Enclosing the natural occupation numbers of H₂CP

H₂CP is planar (yz), with C–P in that order along the twofold axis z. It has C–H = 1.10 Å, C–P = 1.66 Å and ∠HCP = 123°. Ĥ is the Coulomb Hamiltonian of 9 electrons (14 more are frozen) in 9 orbitals: 6a₁² 2b₂² 7a₁² 2b₁² 3b₂¹ of Hartree–Fock (ROHF) in cc-pVDZ, and the 4 virtual combinations closest to the STO-3G space. Its rounded integrals define a finite-basis problem, not the continuum one. Energies are in mEh, with totals counted from E(ROHF) = −379.714 Eh. The spin-averaged Fock levels are 6a₁ −711 (44% on P), 2b₂ −594 (53% on C), 7a₁ −459 (69% on P), 2b₁ −361 (51% on C), 3b₂ −135 (96% on P), 3b₁ 186 (51% on P), 8a₁ 530, 4b₂ 646 (51% on H) and 9a₁ 650 (46% on C). Percentages are uncertified weights of orbitals on sets of like atoms and, below, of vectors in excitations i → a of the ROHF determinant (only the largest are listed).

ψ is the lowest of 2252 ²B₂ states (in C₂v), and n₁ ≥ … ≥ n₉ are the eigenvalues of its spin-summed one-electron density matrix. Given sharp floors L under its energy and β under the next level, bound them from the energies E and occupations of trial states φ: configuration interaction truncated by excitation rank. Bounds are rounded outwards. Widths are taken from the printed bounds; other table entries, intermediate steps and diagnostics use unrounded values.

As an exception, sums of occupations come from their rounded bounds. The margin (±) from Weyl's inequality is rounded up.

The second ²B₂ level (96% 2b₁ → 3b₁), rounded down, is β = 129. A verified Cholesky factorization of Ĥ − β plus a rank-one term proves that only ψ lies below it (this step needs the whole matrix, and is not timed below). A converged Temple bound gives L ≈ −77.6911. By Eckart, the angle between φ and ψ has sin²θ ≤ (E − L)/(β − L). Half of any orbital's occupation is a probability, sin²α, and no measurement separates two states by more than their angle, so α moves by at most θ. By min–max this holds for each n_k.

CISD lies 3.8262 above L, so θ ≤ arcsin √(3.8262/206.691) ≈ 0.1365. Its n₆ = 0.0681 has α = 0.1857, so ψ's lies between 2 sin²(0.1857 − θ) and 2 sin²(0.1857 + θ), in [0.004, 0.201]. Its n₄ = 1.9350 has α = 1.3895, so ψ's lies between 2 sin²(1.3895 − θ) and 2 sin²(1.3895 + θ), in [1.804, 1.996]. Weyl's inequality with the trace distance gives only n₆ = 0.0681 ± 0.273, which does not even prove it positive. The last column divides by the uncertified true n₆ = 0.0792.
φ | dimension | ms to find φ | E − L | θ ≤ | true θ (uncertified) | n₄ of φ | of ψ | n₆ of φ | of ψ | width/n₆
ROHF | 1 | <0.1 | 77.7 | 0.660 | 0.27 | 2 | [1.248, 2] | 0 | [0, 0.752] | 9.5
CIS | 15 | 0.2 | 75.6 | 0.650 | 0.25 | 1.9929 | [1.152, 2] | 0.0071 | [0, 0.848] | 11
CISD | 129 | 0.6 | 3.83 | 0.137 | 0.044 | 1.9350 | [1.804, 1.996] | 0.0681 | [0.004, 0.201] | 2.5
CISDT | 553 | 11 | 2.87 | 0.119 | 0.036 | 1.9326 | [1.822, 1.992] | 0.0710 | [0.010, 0.184] | 2.2
CISDTQ | 1317 | 160 | 0.0706 | 0.0185 | 0.0045 | 1.9248 | [1.910, 1.939] | 0.0790 | [0.065, 0.094] | 0.37
CISDTQ5 | 1951 | 510 | 0.0264 | 0.0113 | 0.0026 | 1.9246 | [1.915, 1.933] | 0.0791 | [0.070, 0.089] | 0.24
CISDTQ56 | 2205 | 720 | 0.000407 | 0.00141 | 0.00028 | 1.9245 | [1.9234, 1.9257] | 0.0792 | [0.0781, 0.0804] | 0.029

With CISDTQ56's θ ≤ 0.00141:
occupation | φ's natural orbital | in φ | α | in ψ
n₁ | 71% 6a₁ | 1.9902 | 1.5009 | [1.98985, 1.99064]
n₂ | 100% 2b₂ | 1.9786 | 1.4671 | [1.9780, 1.9792]
n₃ | 71% 7a₁ | 1.9766 | 1.4624 | [1.9759, 1.9772]
n₄ | 100% 2b₁ | 1.9245 | 1.3753 | [1.9234, 1.9257]
n₅ | 100% 3b₂ | 1.0017 | 0.7863 | [0.9988, 1.0046]
n₆ | 100% 3b₁ | 0.0792 | 0.2003 | [0.0781, 0.0804]
n₇ | 76% 9a₁ | 0.0195 | 0.0990 | [0.0189, 0.0201]
n₈ | 100% 4b₂ | 0.0172 | 0.0928 | [0.0166, 0.0178]
n₉ | 76% 8a₁ | 0.0124 | 0.0788 | [0.01196, 0.01285]

The weak occupations, from n₆ on, add up to [0.1255, 0.1312], while 9 less the others gives [0.122, 0.135]. Between 0.02 and 1.98, a common rule for choosing active orbitals, lie n₂ to n₆, and n₇ remains undecided. Lowering L by 0.1 would widen n₆ to [0.062, 0.098], by 1 to [0.034, 0.143] and by 10 to [0, 0.328].

Varying C–P, with new orbitals, CISDTQ56 gives:
C–P | E − L | β − L | θ ≤ | n₄ of φ | of ψ | n₆ of φ | of ψ
1.40 Å | 0.000161 | 293 | 0.000742 | 1.9563 (2b₁) | [1.95589, 1.95676] | 0.0481 (3b₁) | [0.04760, 0.04852]
1.66 Å | 0.000407 | 207 | 0.00141 | 1.9245 (2b₁) | [1.9234, 1.9257] | 0.0792 (3b₁) | [0.0781, 0.0804]
1.90 Å | 0.000716 | 153 | 0.00217 | 1.8815 (2b₁) | [1.8794, 1.8836] | 0.1214 (3b₁) | [0.1193, 0.1236]
2.20 Å | 0.000803 | 108 | 0.00273 | 1.8061 (2b₁) | [1.8028, 1.8094] | 0.1958 (3b₁) | [0.1925, 0.1990]
2.70 Å | 0.000112 | 60 | 0.00138 | 1.5511 (2b₁) | [1.5488, 1.5535] | 0.4506 (3b₁) | [0.4482, 0.4529]

So n₆ rises at each step from 1.40 Å to 2.70 Å.